Hydrogen in a spherical cavity: hypervirial bounds

In atomic units, H = −½∇² − 1/r acts in the 3D continuum region r < 15, with ψ = 0 at r = 15. Use moments of the density to locate E, the second level with ℓ = 2, and its force on the wall at r = R = 15, meaning −∂E/∂R at fixed potential. Levels are counted within that sector.

Bounds, including intermediate ones, are rounded outwards (lower ones down, upper ones up). Gaps come from the printed numbers.

With r = 15x and e = 450E, u = r × (radial function) obeys −u″ + Qu = eu, where Q = 6/x² − 30/x. Let ∫u² dx = 1 and w = u′(1)². For g(0) = 0, the commutator with g∂ + ∂g gives ⟨Dg⟩ = g(1)w, where Dg = ½g‴ + 2(e − Q)g′ − Q′g. So
  g = x: w = 2e + 30⟨1/x⟩
  g = x²: w = 4e⟨x⟩ − 12⟨1/x⟩ + 90
  g = x³: w = 6e⟨x²⟩ − 21 + 150⟨x⟩
  g = x⁴: w = 8e⟨x³⟩ − 24⟨x⟩ + 210⟨x²⟩
  g = x⁵: w = 10e⟨x⁴⟩ − 18⟨x²⟩ + 270⟨x³⟩
  g = x⁶: w = 12e⟨x⁵⟩ + 330⟨x⁴⟩
  g = x⁷: w = 14e⟨x⁶⟩ + 33⟨x⁴⟩ + 390⟨x⁵⟩
  g = x⁸: w = 16e⟨x⁷⟩ + 84⟨x⁵⟩ + 450⟨x⁶⟩
If Dg > 0 inside and g(1) ≤ 0, the two sides have opposite signs, so no level has that e. Dg is linear in e, so checking two energies excludes all between. The windows below are placed knowing the levels, from local-energy bounds.

g = x + 2x² − 82x³ + 1453x⁵ − 4221x⁶ + 5124x⁷ − 2928x⁸ + 651x⁹ has g(1) = 0 and
  x·Dg = e(2x + 8x² − 492x³ + 14530x⁵ − 50652x⁶ + 71736x⁷ − 46848x⁸ + 11718x⁹) + 6 + 1902x − 12300x² − 26154x³ + 392310x⁴ − 1223838x⁵ + 1752408x⁶ − 1216044x⁷ + 332010x⁸.
At e = −11 that is 6 + 1880x − 12388x² − 20742x³ + 392310x⁴ − 1383668x⁵ + 2309580x⁶ − 2005140x⁷ + 847338x⁸ − 128898x⁹, which stays above 0.17 on 0 < x < 1, coming closest near x = 0.62.
At e = −3 that is 6 + 1896x − 12324x² − 24678x³ + 392310x⁴ − 1267428x⁵ + 1904364x⁶ − 1431252x⁷ + 472554x⁸ − 35154x⁹, which stays above 1 on 0 < x < 1, coming closest near x = 0.28.
This excludes −11 ≤ e ≤ −3.

g = x − 17x² + 214x³ − 1351x⁴ + 4304x⁵ − 7437x⁶ + 7120x⁷ − 3564x⁸ + 730x⁹ has g(1) = 0 and
  x·Dg = e(2x − 68x² + 1284x³ − 10808x⁴ + 43040x⁵ − 89244x⁶ + 99680x⁷ − 57024x⁸ + 13140x⁹) + 234 − 6024x + 64524x² − 361182x³ + 1162080x⁴ − 2219250x⁵ + 2477424x⁶ − 1489920x⁷ + 372300x⁸.
At e = 1 that is 234 − 6022x + 64456x² − 359898x³ + 1151272x⁴ − 2176210x⁵ + 2388180x⁶ − 1390240x⁷ + 315276x⁸ + 13140x⁹, which stays above 0.37 on 0 < x < 1, coming closest near x = 0.66.
At e = 6 that is 234 − 6012x + 64116x² − 353478x³ + 1097232x⁴ − 1961010x⁵ + 1941960x⁶ − 891840x⁷ + 30156x⁸ + 78840x⁹, which stays above 0.16 on 0 < x < 1, coming closest near x = 0.73.
This excludes 1 ≤ e ≤ 6.

Local-energy bounds show that the second level is the only one between e = 6 and 49, with the next Δ ≈ 61.4 higher. For each degree of g, linear programs extend chains of excluded windows inwards from those two values until the steps become small, each aimed part of the way to the known level and checked exactly. On what is left, any g with g(1) = 1 puts w between the extremes of Dg.
degree | new windows | e ≥ | e ≤ | gap/Δ | w ≥ | w ≤ | seconds
4 | 0 | 6 | 49 | 0.70 | – | – | 0.05
6 | 0 | 6 | 49 | 0.70 | – | – | 0.07
8 | 0 | 6 | 49 | 0.70 | – | – | 0.09
10 | 2 | 13 | 49 | 0.59 | – | – | 0.1
12 | 17 | 16.8 | 19.4 | 0.042 | 101.1 | 106.4 | 0.6
14 | 12 | 18.21 | 18.36 | 0.0024 | 103.95 | 104.25 | 0.6
16 | 15 | 18.265 | 18.300 | 5.7e-4 | 104.060 | 104.133 | 1
The best of these give 0.040588 ≤ E ≤ 0.040667, and the force w/(2R³) = w/6750 lies between 0.015416 and 0.015428.

The eigenfunction has e ≈ 18.3, ⟨1/x⟩ ≈ 2.251, ⟨x⟩ ≈ 0.5621 and ⟨x²⟩ ≈ 0.3717 (uncertified), so the first relation reads w ≈ 36.6 + 67.5 ≈ 104.